A spin glass with unequal bonds on the diamond lattice, repeating every 16 sites

The infinite diamond lattice has sites (0,0,0), (1,1,1), repeated with periods (2,2,0), (2,0,2) and (0,2,2), with metric R² = x² + y² + z². Spins σ = ±1 have H = −Σ J σσ′, with bonds on the pairs at R² = 3. The couplings have periods (4,4,0), (4,0,4) and (0,4,4). A cell's sites are a (0,0,0), b (2,2,0), c (1,1,1), d (3,3,1), e (2,0,2), f (0,2,2), g (4,2,2), h (2,4,2), i (3,1,3), j (1,3,3), k (5,3,3), l (3,5,3), m (2,2,4), n (4,4,4), o (3,3,5), p (5,5,5). Two letters name a bond, which may cross into the next cell. Unless listed, J = 1.

Sample 1: J = −1 on ad, bc, dh, ei, gk, hp; J = 2 on bk, ek, fo, gp, no, np; J = −3 on fj, hl; J = 3 on bl, ce, cf, mo, mp.
Sample 2: J = −1 on ai, gi, gk, hp; J = −2 on jm; J = 2 on ce, cf, dh, ei, fl, np; J = −3 on hj; J = 3 on ac, eo, hl, ln, mp.
Sample 3: J = −1 on ad, ce, cf, fl, fo, gk, gp, hj, hl, mp, np; J = −2 on bd; J = 2 on ai, aj, bc, bk, im, jm, ln; J = −3 on ei; J = 3 on eo, kn.
Sample 4: J = −1 on bk, cf; J = −2 on ai, fl, im; J = 2 on bc, dh, eo, hl; J = −3 on np; J = 3 on bl, dg, fj, fo, gi, gp, hj, hp, jm, kn, mo, mp, no.

Bound each sample's ground-state energy per cell, E₀, over all configurations of the infinite lattice.

Per cell, E = −S + 2W, where S is the sum of the strengths |J|, and W is that sum over the broken (positive) terms. A loop with a negative product of J is frustrated: it must break a bond. If such loops are weighted so that those through each term add to at most its strength, their total weight is at most W. Those tried here repeat no letter, and loops must close in the infinite lattice.

Sample 1 has S = 52. Its shortest candidates have 6 terms (acflhd, adgpmj, adhpmi, aigphj, bceonl, bcfjhd, bcfonk, bkgphl, dgimjh, dgknlh, eigpno, eimpnk, ekgpmo, fjmpnl, gimonk, hjmonl), and the best weights give W ≥ 5.
The certificate puts weight 1 on eimpnk; 1/2 on acflhd, aigphj, adgpmj, bkgphl, bcfjhd, bceonl, ekgpmo, fjmpnl. So E₀ ≥ −52 + 2·5 = −42.
Setting σ = +1 only on a, c, e, f, k, l, and reversing all spins with each step of (4,0,4) or (0,4,4), breaks dh, gp, kn, ln, so W = 5 and E₀ = −42. A ground state can break terms with spare strength only at zero density, and here these are ac, ai, bd, bk, bl, ce, cf, dg, ek, fj, fo, gi, hl, mo, mp, no, np.

Sample 2 has S = 51. Its shortest candidates have 6 terms (acbkgi, acblhj, acekgd, aceomj, acfomi, adbkei, adgpmj, aieofj, bceigd, bcfjhd, bdhpnk, ceimjf, dgimjh, dgknlh, eigpno, ekgpmo, fjmpnl, flhpmo), and the best weights give W ≥ 6.
The certificate puts weight 1 on acblhj, adbkei, dgknlh, eigpno, fjmpnl, flhpmo. So E₀ ≥ −51 + 2·6 = −39.
Setting σ = +1 only on j breaks ai, aj, fj, gi, gk, hp, so W = 6 and E₀ = −39. Strength is spare on ac, ce, cf, dh, eo, hj, im, jm, ln, mp.

Sample 3 has S = 46. Its shortest candidates have 6 terms (acbkgi, acekgd, aceomj, adbkei, adblfj, adgpmj, bceigd, bceonl, bcfjhd, bdgpnl, bkgphl, ceimjf, ceknlf, dgimjh, eigpno, eimpnk, ekgpmo, fjhpno, fjmpnl, gimonk), and the best weights give W ≥ 5.
The certificate puts weight 1 on bcfjhd; 1/2 on aceomj, acbkgi, adbkei, adgpmj, bdgpnl, bceonl, eimpnk, gimonk. So E₀ ≥ −46 + 2·5 = −36.
Setting σ = +1 only on a, b, c, e, h, and reversing all spins with each step of (4,4,0), (4,0,4) or (0,4,4), breaks ad, ce, dh, gk, np, so W = 5 and E₀ = −36. Strength is spare on ai, aj, bk, ei, eo, fl, fo, hl, hp, im, jm, kn, ln.

Sample 4 has S = 67. Its shortest candidates have 6 terms (acfomi, adblfj, aieofj, aigphj, bcfjhd, bdgpnl, bkgphl, dgimjh, eigpno, fjhpno, flhpmo, gimonk), and the best weights give W ≥ 7.
The certificate puts weight 1 on acfomi, adblfj, bkgphl, dgimjh, eigpno, fjhpno, flhpmo. So E₀ ≥ −67 + 2·7 = −53.
Setting σ = +1 only on a, b, c, e, p, and reversing all spins with each step of (4,4,0) or (0,4,4), breaks bd, ei, hp, im, so W = 7 and E₀ = −53. Strength is spare on ai, bc, bl, ce, dg, dh, ek, eo, fj, gi, gp, hj, jm, kn, ln, mo, mp, no, np.

All this took 0.3 s, with the cell's loops already listed.